Ternary alloy on the square lattice: how to share the energy among clusters

The infinite square lattice consists of the integer points (x, y), with metric R² = x² + y². Each site holds an atom X, Y or Z. An X or Y has the energy −μ, and a pair of them has V, labelled by its symmetry class and species. Z has no energy.

class | R² | example | pairs per site
1 | 1 | (0,0) to (1,0) | 2

Bound the ground-state energy per site, E₀, for (V₁_XX, V₁_YY, V₁_XY, μ_X, μ_Y) = (3, 3, −1, 1, 4), (5, 5, 2, 6, 9) and (2, 1, 1, 2, 1).

With θ and P the fractions of sites and of ordered pairs that hold those species, the energy per site is E = 2V₁_XX P₁_XX + 2V₁_YY P₁_YY + 4V₁_XY P₁_XY − μ_X θ_X − μ_Y θ_Y. If a cluster's energy ε averages to E over its symmetry images, then E₀ ≥ min ε. Equal shares divide each coefficient by the number of such terms in the cluster. Optimized shares, from a linear program, move weight between terms that are congruent under the lattice's symmetries. Consistent marginals also allow differences of congruent products that are not in H, which average to zero too. Every bound is checked exactly on all states. The clusters need not be nested, and a site's letter also stands for its value.

sites | cluster | terms in θ_X, θ_Y, P₁_XX, P₁_YY, P₁_XY | states up to symmetry
4 | a (0,0), b (1,0), c (0,1), d (1,1) | 4, 4, 4, 4, 8 | 21
5 | a (0,−1), b (−1,0), c (0,0), d (1,0), e (0,1) | 5, 5, 4, 4, 8 | 63
6 | a (0,0), b (1,0), c (2,0), d (0,1), e (1,1), f (2,1) | 6, 6, 7, 7, 14 | 216
7 | a (0,0), b (1,0), c (0,1), d (1,1), e (2,1), f (1,2), g (2,2) | 7, 7, 8, 8, 16 | 648

The 4-site cluster can be checked by hand. The table below lists its states up to symmetry, with their sums of the terms in θ_X, θ_Y, P₁_XX, P₁_YY, P₁_XY, and their energies.
For (3, 3, −1, 1, 4), equal shares for (θ_X, θ_Y, P₁_XX, P₁_YY, P₁_XY) are (−1/4, −1, 3/2, 3/2, −1/2), which gives ε₁ ≥ −9/2.
For (5, 5, 2, 6, 9), equal shares are (−3/2, −9/4, 5/2, 5/2, 1), which gives ε₂ ≥ −9/2.
For (2, 1, 1, 2, 1), equal shares are (−1/2, −1/4, 1, 1/2, 1/2), which gives ε₃ ≥ −1.

abcd | sums of its terms | 4ε₁ | 4ε₂ | 4ε₃
ZZZZ | 0, 0, 0, 0, 0 | 0 | 0 | 0
ZZZX | 1, 0, 0, 0, 0 | −1 | −6 | −2
ZZZY | 0, 1, 0, 0, 0 | −4 | −9 | −1
ZZXX | 2, 0, 1, 0, 0 | 4 | −2 | 0
ZZXY | 1, 1, 0, 0, 1 | −7 | −11 | −1
ZZYY | 0, 2, 0, 1, 0 | −2 | −8 | 0
ZXXZ | 2, 0, 0, 0, 0 | −2 | −12 | −4
ZXXX | 3, 0, 2, 0, 0 | 9 | 2 | 2
ZXXY | 2, 1, 0, 0, 2 | −10 | −13 | −1
ZXYZ | 1, 1, 0, 0, 0 | −5 | −15 | −3
ZXYX | 2, 1, 1, 0, 1 | −2 | −7 | 1
ZXYY | 1, 2, 0, 1, 1 | −5 | −10 | 0
ZYYZ | 0, 2, 0, 0, 0 | −8 | −18 | −2
ZYYX | 1, 2, 0, 0, 2 | −13 | −16 | 0
ZYYY | 0, 3, 0, 2, 0 | 0 | −7 | 1
XXXX | 4, 0, 4, 0, 0 | 20 | 16 | 8
XXXY | 3, 1, 2, 0, 2 | 1 | 1 | 5
XXYY | 2, 2, 1, 1, 2 | −2 | −2 | 4
XYYX | 2, 2, 0, 0, 4 | −18 | −14 | 2
XYYY | 1, 3, 0, 2, 2 | −5 | −5 | 3
YYYY | 0, 4, 0, 4, 0 | 8 | 4 | 4

For (3, 3, −1, 1, 4), take species Y where x + y ≡ 0 mod 2; otherwise species X (2-site √2×√2 cell). Its moments (θ_X, θ_Y, P₁_XX, P₁_YY, P₁_XY) are (1/2, 1/2, 0, 0, 1/2), so E₀ ≤ −9/2. The table gives a lowest state of each cluster under equal shares, and its lower bounds. Gaps, in brackets, are relative to the ordering energy (a uniformly random configuration’s energy minus this one’s), −7/9 + 9/2 = 67/18. Consistent marginals gain nothing over optimized shares on these clusters. An entry “same” repeats the bound to its left.

sites | lowest state | equal | optimized
4 | XYYX | −9/2 | same
5 | YYXYY | −27/5 (24%) | −9/2
6 | XYXYXY | −9/2 | same
7 | XYYXYYX | −33/7 (5.8%) | −9/2

So E₀ = −9/2. On 5 sites equal shares pick YYXYY, which, averaged over the cluster's symmetries, gives ⟨aˣcʸ⟩ = 0 but ⟨aʸcˣ⟩ = 1 (aˣ is 1 if a holds X, and otherwise 0), although these are congruent.

For (5, 5, 2, 6, 9), take species Y where x + y ≡ 0 mod 2; otherwise species Z (2-site √2×√2 cell). Its moments are (0, 1/2, 0, 0, 0), so E₀ ≤ −9/2. Gaps, in brackets, are relative to the ordering energy, −17/9 + 9/2 = 47/18. Consistent marginals gain nothing over optimized shares on these clusters.

sites | lowest state | equal | optimized
4 | ZYYZ | −9/2 | same
5 | YYZYY | −36/5 (103%) | −9/2
6 | ZYZYZY | −9/2 | same
7 | ZYYZYYZ | −36/7 (25%) | −9/2

So E₀ = −9/2. On 5 sites equal shares pick YYZYY, which gives ⟨cʸ⟩ = 0 but ⟨aʸ⟩ = 1.

For (2, 1, 1, 2, 1), take species X where x + y ≡ 0 mod 2; otherwise species Z (2-site √2×√2 cell). Its moments are (1/2, 0, 0, 0, 0), so E₀ ≤ −1. Gaps, in brackets, are relative to the ordering energy, 1/9 + 1 = 10/9. Consistent marginals gain nothing over optimized shares on these clusters.

sites | lowest state | equal | optimized
4 | ZXXZ | −1 | same
5 | XXZXX | −8/5 (54%) | −1
6 | ZXZXZX | −1 | same
7 | ZXXZXXZ | −8/7 (13%) | −1

So E₀ = −1. On 5 sites equal shares pick XXZXX, which gives ⟨cˣ⟩ = 0 but ⟨aˣ⟩ = 1.

The linear programs for the two largest clusters took 0.1 s on 6 sites and 0.3 s on 7 sites.